Barta's bound for the Heisenberg model on a 12-site fragment of the square lattice

For 12 spins 1/2, H = Σ Sᵢ·Sⱼ over 16 bonds: 1–2, 1–5, 2–3, 2–6, 3–4, 3–7, 4–8, 5–6, 5–9, 6–7, 6–10, 7–8, 9–10, 9–11, 10–12, 11–12. Bound the lowest energy E with total Sᶻ = 0, and the step from E to the lowest energy with Sᶻ = 1.

Bounds are rounded outwards (lower ones down, upper ones up) unless marked “about”. Errors and the step's range come from the printed bounds.

Rotating the sublattice {1,3,6,8,9,12} by π about z (Marshall) makes every exchange element −1/2, so E ≥ min Hψ/ψ for any ψ > 0 on the 924 configurations with 6 spins down. By Lieb–Mattis the ground state has spin (6 − 6)/2 = 0, so E is its energy. If a counts antiparallel bonds, ψ = 1 has Hψ/ψ = 4 − a. As a is at most 16 and averages 16×2×6×6/(12×11) = 96/11, −12 ≤ E ≤ −4.727.

Take ψ = tᵃ with t = 1.32. Exchanging an antiparallel bond's spins adds −½t^(the change in a) to the diagonal energy. The worst configuration at each a:
a | configurations | down spins of the worst | Hψ/ψ
16 | 2 | {2,4,5,7,10,11} | −4 − ½(2t⁻² + 6t⁻³ + 4t⁻⁴ + 4t⁻⁵) ≥ −7.037
14 | 8 | {2,3,5,8,10,11} | −3 − ½(1 + 4t⁻¹ + 2t⁻² + 5t⁻³ + 2t⁻⁴) ≥ −7.006
13 | 16 | {1,3,5,8,10,11} | −2.5 − ½(2t + 2t⁻¹ + 5t⁻² + 3t⁻³ + t⁻⁴) ≥ −6.830
12 | 32 | {1,4,6,7,10,11} | −2 − ½(2t + 2 + 6t⁻¹ + 2t⁻²) ≥ −7.167
11 | 96 | {2,4,6,7,10,11} | −1.5 − ½(t⁵ + t + 1 + 3t⁻¹ + 4t⁻² + t⁻³) ≥ −7.166
10 | 148 | {2,3,5,8,9,11} | −1 − ½(t⁴ + t² + 2t + 1 + 4t⁻¹ + t⁻²) ≥ −7.012
9 | 192 | {1,3,5,8,9,11} | −0.5 − ½(t⁵ + t⁴ + t² + t + t⁻¹ + 3t⁻² + t⁻³) ≥ −7.010
8 | 194 | {4,5,6,7,9,10} | −½(t⁵ + 3t³ + 1 + 2t⁻¹ + t⁻²) ≥ −6.999
7 | 140 | {1,2,3,4,9,11} | 0.5 − ½(t⁵ + t⁴ + 3t² + t + 1) ≥ −6.796
6 | 64 | {5…10} | 1 − ½(t⁵ + t⁴ + 3t³ + t²) ≥ −6.843
5 | 24 | {1,2,5,6,7,8} | 1.5 − ½(t⁵ + t⁴ + 3t²) ≥ −4.636
4 | 4 | {1,2,3,5,6,7} | 2 − ½(t⁵ + t⁴ + 2t³) ≥ −3.822
3 | 4 | {1,2,3,4,7,8} | 2.5 − ½(3t³) ≥ −0.950
So E ≥ −7.167. Raising t worsens the row a = 11, and lowering it a = 12. Numerically, those values of a hold 17% and 12% of the true state's weight.

For comparison, H is the sum of the stars of 2, 3 and 4 bonds around {1,3,6,8,9,12}, with the minima −(2 + 2)/4, −(3 + 2)/4 and −(4 + 2)/4, so E ≥ −3×1 − 2×1.25 − 1.5 = −7.

The eigenvector certifies −6.56822 ≤ E ≤ −6.56821. Barta's and Rayleigh's bounds, each optimized, with parameters counted after symmetry and errors relative to that upper end:
  tᵃ (1 parameter): −7.167 (9.1%) and −6.235 (5.1%)
  a factor per bond (8 parameters): −6.934 (5.6%) and −6.330 (3.6%)
  + pairs at distance 2 (19 parameters, 0.1 s): −6.787 (3.3%) and −6.536 (0.49%)
  + all pairs (29 parameters): −6.735 (2.5%) and −6.5596 (0.13%)
Rayleigh's best t is about 1.465, and at its unrounded value Barta's bound is about −10.5.

With 5 spins down, such functions give [−6.144, −5.895]. So by them alone the singlet–triplet gap lies between −6.144 + 6.5596 = 0.4156 and −5.895 + 6.735 = 0.84. That sector's eigenvector certifies [−5.91386, −5.91385], and the two eigenvectors narrow the difference to [0.65435, 0.65437].